The saturation field of the spin-1 XXZ J₁–J₂ chain with biquadratic exchange

Each site n ∈ ℤ has a spin Sₙ of length 1 (ħ = 1), and

H = H₀ − h Sᶻ_total, with H₀ = Σₙ [SˣₙSˣₙ₊₁ + SʸₙSʸₙ₊₁ + 3 SᶻₙSᶻₙ₊₁ + 1.5 (SˣₙSˣₙ₊₂ + SʸₙSʸₙ₊₂) + 4.5 SᶻₙSᶻₙ₊₂ − (Sₙ·Sₙ₊₁)²].

Bracket h_sat, the least h at which the polarized state is a ground state.

Bounds and percentage ranges are rounded outwards (lower ends down, upper ends up), sometimes with a tiny safety margin. Excesses come from the printed numbers.

The polarized state has ⟨H₀⟩ = 3 × 1 + 4.5 × 1 − 1 = 6.5 per site. A magnon (one spin lowered by a step) of momentum k costs h + T(k), with T(k) = −15 + 2 cos k + 3 cos 2k.

With u = cos k, h + T = h + 6u² + 2u − 18. This is h − 10 at k = 0 and h − 14 at k = π. Over all k, the largest root in h occurs at cos k = −1/6. Below it a magnon lowers the energy, so h_sat ≥ h₁ = 109/6, where h + T = 6(u + 1/6)².

N magnons that change H₀ by E prove h_sat ≥ −E/N. A site named twice is lowered twice. On Bloch sums of the magnon pairs S₁S₁, S₁S₂, S₁S₃ and S₁S₄ with momentum 0, H₀ changes by [[−34, 4, 3, 0], [4, −25, 2, 3], [3, 2, −25.5, 2], [0, 3, 2, −30]], with lowest level at most −36.2848, so h_sat ≥ 18.1424, not yet above h₁. Each row below limits the span from the first magnon to the last, in sites, which cramps the larger N.

N | greatest span | states | momentum | mean span | h_sat ≥ | above h₁?
2 | 48 | 49 | 0 | 2.0 | 18.2563 | yes
3 | 24 | 324 | 0.56π | 13.1 | 18.1831 | yes
4 | 12 | 430 | 0 | 7.8 | 18.1037 | no
5 | 8 | 378 | 0.68π | 7.1 | 17.1699 | no
6 | 6 | 216 | 0 | 6.0 | 16.3520 | no

The two magnons favour S₁S₁ (57%), S₁S₄ (9.2%) and S₁S₂ (9.1%), with the rest spread over other configurations.

From above, H is the sum of the translates of

K = (1/2) (Sˣ₁Sˣ₂ + Sʸ₁Sʸ₂ + Sˣ₂Sˣ₃ + Sʸ₂Sʸ₃) + (3/2) (Sᶻ₁Sᶻ₂ + Sᶻ₂Sᶻ₃ + Sˣ₁Sˣ₃ + Sʸ₁Sʸ₃) + (9/2) Sᶻ₁Sᶻ₃ − (1/2) [(S₁·S₂)² + (S₂·S₃)²] − h[(1/3) (Sᶻ₁ + Sᶻ₂ + Sᶻ₃)],

whose polarized state lies below all its states with 1, 2, 3 and 4 magnons beyond h ≈ 22.50000, 20.186, 13.012 and 10.093 respectively (no larger number needs more than the highest of these), so h_sat ≤ 22.50001. Longer runs of sites, and added terms that cancel between translates, give these upper bounds:

cluster | equal shares | best terms added | excess over 18.2563 | time
S₁S₂S₃ | 22.50001 | 18.356 | 0.55% | 0.1 s
S₁…S₄ | 20.129 | 18.334 | 0.43% | 0.1 s
S₁…S₅ | 24.545 | 18.329 | 0.40% | 0.3 s

So 18.2563 ≤ h_sat ≤ 18.329, which exceeds h₁ by 0.49 to 0.90%. The lower bound comes from the row with N = 2 and greatest span 48, and the upper from the row S₁…S₅, by separate certificates that are not printed.

With coupling g on (Sₙ·Sₙ₊₁)², and 2, 3 and 4 magnons kept within spans of only 32, 16 and 10 sites, which can understate or hide their binding:

g | h₁ | reached at | from 2 to 4 magnons | best upper bound on S₁…S₅
−0.25 | 109/6 | cos k = −1/6 | not needed | 18.1667
−0.5 | 109/6 | cos k = −1/6 | not needed | 18.1667
−1.5 | 109/6 | cos k = −1/6 | 19.3094 (N = 2) | 19.4439
−2 | 109/6 | cos k = −1/6 | 20.4771 (N = 2) | 20.6071
−3 | 109/6 | cos k = −1/6 | 22.8924 (N = 2) | 23.0012